Ising model on the stuffed kagome lattice, with J₁, J₁′, J₂ and h

The infinite stuffed kagome lattice consists of the integer points (x, y), of type A where x and y are both even and B elsewhere, with metric R² = x² + xy + y². Each site has a spin σ = ±1, and H = Σ J σᵢσⱼ − Σ h σᵢ, counting each pair once, with couplings labelled by symmetry class.

class | R² | example | pairs per site
1 | 1 | (0,0) to (1,0), A–B | 3/2
1′ | 1 | (1,0) to (0,1), B–B | 3/2
2 | 3 | (0,0) to (1,1), A–B | 3/2

Bound the ground-state energy per site, E₀, for (J₁, J₁′, J₂, h) = (4, 1, −3, 2), (−6, 2, 1, 1), (3, 3, 1, 1), (3, 1, 2, 3) and (−4, 1, −1, 1).

With spatial averages M = ⟨σ⟩ and C = ⟨σᵢσⱼ⟩, the energy per site is E = (3/2)J₁C₁ + (3/2)J₁′C₁′ + (3/2)J₂C₂ − (1/4)hM_A − (3/4)hM_B. An inequality that holds in every state of a small cluster can be averaged over all the cluster's symmetry images. That makes it a linear constraint on these moments in any configuration, periodic or not. Below, a, b, c, … are the values on a cluster's sites, in order, and brackets give the classes of their pairs. Each step adds a constraint that the last optimum violates, and minimizes E again. The steps were picked from a wider search, with the final certificate known.

For (4, 1, −3, 2), E = −(1/2)M_A − (3/2)M_B + 6C₁ + (3/2)C₁′ − (9/2)C₂. Term by term, E ≥ −14 at the moments (M_A, M_B, C₁, C₁′, C₂) = (1, 1, −1, −1, 1).
On the pair a (1,0), b (0,1) [types BB; in class 1′], L₁ = ⟨(1−a)(1−b)⟩ = 1 − 2M_B + C₁′ ≥ 0. It was −2 at the last optimum; now linear programming gives E ≥ −25/2 at (1, 0, −1, −1, 1).
On (0,0), (1,1) [types AB; in class 2], L₂ = ⟨(1−a)(1+b)⟩ = 1 − M_A + M_B − C₂ ≥ 0. It was −1; now E ≥ −12 at (0, 0, −1, −1, 1).
On the equilateral triangle a (0,0), b (1,0), c (0,1) [types ABB; ab, ac in class 1; bc in 1′], ⟨(a+b+c)²⟩ = 3 + 4C₁ + 2C₁′ ≥ 1, as the sum is odd, so L₃ = 1 + 2C₁ + C₁′ ≥ 0. It was −2; now E ≥ −11 at (1, 1, −1, 1, 1).
On (0,0), (1,0) [types AB; in class 1], L₄ = ⟨(1−a)(1−b)⟩ = 1 − M_A − M_B + C₁ ≥ 0. It was −2; now E ≥ −10 at (−1, 1, −1, 1, 1).
On (0,0), (1,0), (1,1) [types ABB; ab in 1; bc in 1′; ac in 2], (a+b−c)² ≥ 1 gives L₅ = 1 + C₁ − C₁′ − C₂ ≥ 0. It was −2; now E ≥ −23/3 at (1/3, 1/3, −1/3, −1/3, 1).
The certificate is E + 23/3 = (1/2)L₁ + (13/6)L₃ + (1/2)L₄ + (7/6)L₅ + (10/3)(1 − C₂), in which no term is negative. From above, a search of periodic cells suggests σ = −1 only where x − y ≡ 0 mod 3 (12-site √3×√3 cell). Per cell 12 of 18, 12 of 18 and 0 of 18 pairs are antiparallel, which matches the optimum, so E₀ = −23/3.
Relative to the ordering energy (a uniformly random configuration’s energy minus this one’s), 23/3, the gap went 83%, 63%, 57%, 43%, 30%, 0, and dropping one constraint reopens it to 8.7% (L₁), 57% (L₃) or 30% (L₅). Dropping just L₄ costs nothing. For general couplings the multipliers are h/4 on L₁, (3J₁ + 3J₁′ − h)/6 on L₃, h/4 on L₄, (6J₁ − 12J₁′ + h)/12 on L₅ and (12J₁′ − 6J₁ − 18J₂ − h)/12 on (1 − C₂). Varying h alone, the proof holds for 0 ≤ h ≤ 15. Above 15 the structure is beaten by σ = +1 everywhere, with moments (1, 1, 1, 1, 1).

For (−6, 2, 1, 1), E = −(1/4)M_A − (3/4)M_B − 9C₁ + 3C₁′ + (3/2)C₂. With L₁ to L₅, E ≥ −55/4 at (1, 0, 1, −1, −1).
On the sites of L₂, L₆ = ⟨(1−a)(1−b)⟩ = 1 − M_A − M_B + C₂ ≥ 0. It was −1; now E ≥ −27/2 at (0, 0, 1, −1, −1).
On the sites of L₃, (b+c−a)² ≥ 1 gives L₇ = 1 − 2C₁ + C₁′ ≥ 0. It was −2; now E ≥ −8 at (−1, 1, 1, 1, −1).
On the sites of L₄, L₈ = ⟨(1+a)(1−b)⟩ = 1 + M_A − M_B − C₁ ≥ 0. It was −2; now E ≥ −15/2 at (0, 0, 1, 1, −1).
On the sites of L₅, (a−b+c)² ≥ 1 gives L₉ = 1 − C₁ − C₁′ + C₂ ≥ 0. It was −2; now E ≥ −17/3 at (−1/3, 1/3, 1/3, −1/3, −1).
The certificate is E + 17/3 = (1/2)L₆ + (47/12)L₇ + (1/4)L₈ + (11/12)L₉ + (1/12)(1 + C₂). Take σ = −1 only at (0,0), (0,1), (3,1), (0,2), (1,2), with periods (2,2), (−2,4) (12-site √3×√3 cell). Per cell 6 of 18, 12 of 18 and 18 of 18 pairs are antiparallel, which matches the optimum, so E₀ = −17/3.
Relative to the ordering energy, 17/3, the gap went 143%, 138%, 41%, 32%, 0, and dropping one constraint reopens it to 5.9% (L₆), 138% (L₇) or 32% (L₉). Dropping just L₈ costs nothing. For general couplings the multipliers are h/2 on L₆, (6J₁′ − 6J₁ − h)/12 on L₇, h/4 on L₈, (−6J₁ − 12J₁′ − h)/12 on L₉ and (6J₁ + 12J₁′ + 18J₂ − 5h)/12 on (1 + C₂). Varying h alone, the proof holds for 0 ≤ h ≤ 6/5. Above 6/5 the structure is beaten by σ = +1 everywhere, with moments (1, 1, 1, 1, 1).

For (3, 3, 1, 1), E = −(1/4)M_A − (3/4)M_B + (9/2)C₁ + (9/2)C₁′ + (3/2)C₂. With L₁ to L₉, E ≥ −6 at (0, 0, 0, −1, −1).
On (1,0), (0,1), (1,1) [types BBB; all pairs in class 1′], (a+b+c)² ≥ 1 gives L₁₀ = 1 + 3C₁′ ≥ 0. It was −2; now E ≥ −14/3 at (−1/3, 1/3, −1/3, −1/3, −1).
On the sites of L₅, (a+b+c)² ≥ 1 gives L₁₁ = 1 + C₁ + C₁′ + C₂ ≥ 0. It was −2/3; now E ≥ −23/6 at (1/3, 1/3, −1/3, −1/3, −1/3).
On the rhombus a (0,0), b (1,0), c (0,1), d (1,1) [types ABBB; ab, ac in 1; bc, bd, cd in 1′; ad in 2], ⟨(a+b+c+d−1)²⟩ = 5 − 2M_A − 6M_B + 4C₁ + 6C₁′ + 2C₂ ≥ 1, so L₁₂ = 2 − M_A − 3M_B + 2C₁ + 3C₁′ + C₂ ≥ 0. It was −4/3; now E ≥ −7/2 at (1, −1/3, −1/3, −1/3, −1/3).
The certificate is E + 7/2 = (11/8)L₃ + (3/8)L₁₀ + (5/4)L₁₁ + (1/4)L₁₂. Take σ = −1 only where x ≡ 0 mod 2 (4-site cell). Per cell 4 of 6, 4 of 6 and 4 of 6 pairs are antiparallel, and the moments are (−1, 1/3, −1/3, −1/3, −1/3), so E₀ = −7/2.
Relative to the ordering energy, 7/2, the gap went 71%, 33%, 9.5%, 0, and dropping one constraint reopens it to 52% (L₃), 21% (L₁₀), 24% (L₁₁) or 9.5% (L₁₂).

For (3, 1, 2, 3), E = −(3/4)M_A − (9/4)M_B + (9/2)C₁ + (3/2)C₁′ + 3C₂. With L₁ to L₁₂, E ≥ −15/2 at (−1, 1, −1, 1, −1).
The certificate is E + 15/2 = (1/4)L₄ + (1/2)L₁₂ + (1/2)(1 − M_B) + (13/4)(1 + C₁) + (5/2)(1 + C₂). Take σ = −1 on type A and σ = +1 on type B. Per cell 6 of 6, 0 of 6 and 6 of 6 pairs are antiparallel, which matches the optimum, so E₀ = −15/2.
As M_A = −1 − L₄ + (1 − M_B) + (1 + C₁), and M_A ≥ −1 always, any configuration within ε of E₀ has −1 ≤ M_A ≤ −1 + 2ε.

For (−4, 1, −1, 1), E = −(1/4)M_A − (3/4)M_B − 6C₁ + (3/2)C₁′ − (3/2)C₂. With L₁ to L₁₂, E ≥ −7 at (1, 1, 1, 1, 1).
The certificate is E + 7 = (3/8)L₁ + (9/8)L₇ + (1/4)(1 − M_A) + (15/4)(1 − C₁) + (3/2)(1 − C₂). Take σ = +1 everywhere. Per cell 0 of 6, 0 of 6 and 0 of 6 pairs are antiparallel, which matches the optimum, so E₀ = −7.
Relative to the ordering energy, 7, dropping one constraint reopens the gap to 19% (L₇). Dropping just L₁ costs nothing. As C₁′ = 1 + L₇ − 2(1 − C₁), and C₁′ ≤ 1 always, any configuration within ε of E₀ has 1 − (8/15)ε ≤ C₁′ ≤ 1.

The searches whose results were kept took 0.4 s.